An exciton moving across a magnetic field

An electron and a hole with mass ratio m_h/m_e = 4 have pseudomomentum K = 2 across a field B = 0.5, which puts their guiding centres K/B = 4 apart. In units with reduced mass and Coulomb coupling 1, their relative motion has H = ½(p + A)² + 0.02(x − 4)² + 0.02y² − 1/r, with A = (−0.15y, 0.15x, 0). Enclose E, the second level with even parity under z → −z, in the 3D continuum.

Bounds, including intermediate ones, are rounded outwards (lower ones down, upper ones up). Gaps and percentages come from the printed numbers.

Expanded, H = H₀ − 1/r with H₀ = ½p² + 0.03125ρ² − 0.16x + 0.15L_z + 0.32, where ρ² = x² + y². Its normal modes have Ω⁴ − 0.17Ω² + 0.0016 = 0, or Ω = 0.1 and 0.4, and motion along z is free. So its spectrum in the sector starts at E₀ = 0.25.

Giving 0.17p² to the attraction puts its level n = 2 at −0.125/0.34. Then H₀ − 0.17p² has Ω⁴ − 0.1275Ω² + 3.516e-4 = 0, or Ω = 0.05310 and 0.3531; and a classical minimum of −0.1306, so it's at least 0.0725. Together, E ≥ −0.2952.

To prove E ≥ ε, show that H − ε has at most one negative eigenvalue. For a share t of the kinetic energy, write H − ε = [t(p² + λ²)/2 − 1/r] + W. The bracket is diagonal in the Sturmians, which are Coulomb functions with the common exponent λ and ⟨1/r⟩ = 1. Its entries are tλn − 1, with n = radial nodes + ℓ + 1, so only the first few are negative. If W ≥ 0, then W ≥ WP(PWP)⁻¹PW for any projector P (Aronszajn), and with P on a few Sturmians that leaves a finite matrix.

Now P takes all Sturmians with n ≤ N. The upper bound is Rayleigh–Ritz's in the same shells, with its own λ, and both are checked in interval arithmetic.
N | functions | λ | t | lower | upper | gap/binding | seconds, given λ
2 | 4 | 1.3 | 0.27 | −0.10 | 0.27 | 1.9 | 0.02
3 | 10 | 1.3 | 0.21 | −0.015 | 0.150 | 0.84 | 0.02
5 | 35 | 1.5 | 0.145 | 0.033 | 0.083 | 0.25 | 0.03
7 | 84 | 1.5 | 0.137 | 0.0466 | 0.0611 | 0.074 | 0.08
10 | 220 | 1.5 | 0.133 | 0.0521 | 0.05418 | 0.011 | 0.5
14 | 560 | 1.5 | 0.132 | 0.05317 | 0.05333 | 8.1e-4 | 3
The binding energy obeys 0.19667 ≤ E₀ − E ≤ 0.19683, and relative gaps use its lower end. The earlier lower bound falls short of the best upper one by 177% (shared kinetic energy).

Keeping only the lowest angular momenta, at N = 10 and the same λ, with t searched afresh:
max ℓ | its weight in ψ at N = 14 (uncertified) | lower | upper
0 | 0.1133 | −0.32 | 0.56
1 | 0.2618 | −0.11 | 0.24
2 | 0.2789 | −0.011 | 0.133
3 | 0.1785 | 0.026 | 0.093
4 | 0.0935 | 0.039 | 0.073

The best Ritz function's moments (uncertified) are ⟨1/r⟩ ≈ 0.320, ⟨x²⟩ ≈ 13.4, ⟨y²⟩ ≈ 2.11, ⟨z²⟩ ≈ 5.92, ⟨x⟩ ≈ 3.24 and ⟨L_z⟩ ≈ −1.99.

Other levels, bounded the same way:
sector | level | lower | upper | level − E ≥ | ≤
odd in z | 1 | 0.1157 | 0.1201 | 0.0623 | 0.0670
even in z | 1 | −0.16458 | −0.16453 | −0.21791 | −0.21770

Varying K/B, which leaves E₀ the same:
K/B | binding at least | at most
0.4 | 0.24930 | 0.24931
2.4 | 0.23500 | 0.23505
4 | 0.19667 | 0.19683
5.2 | 0.1536 | 0.1583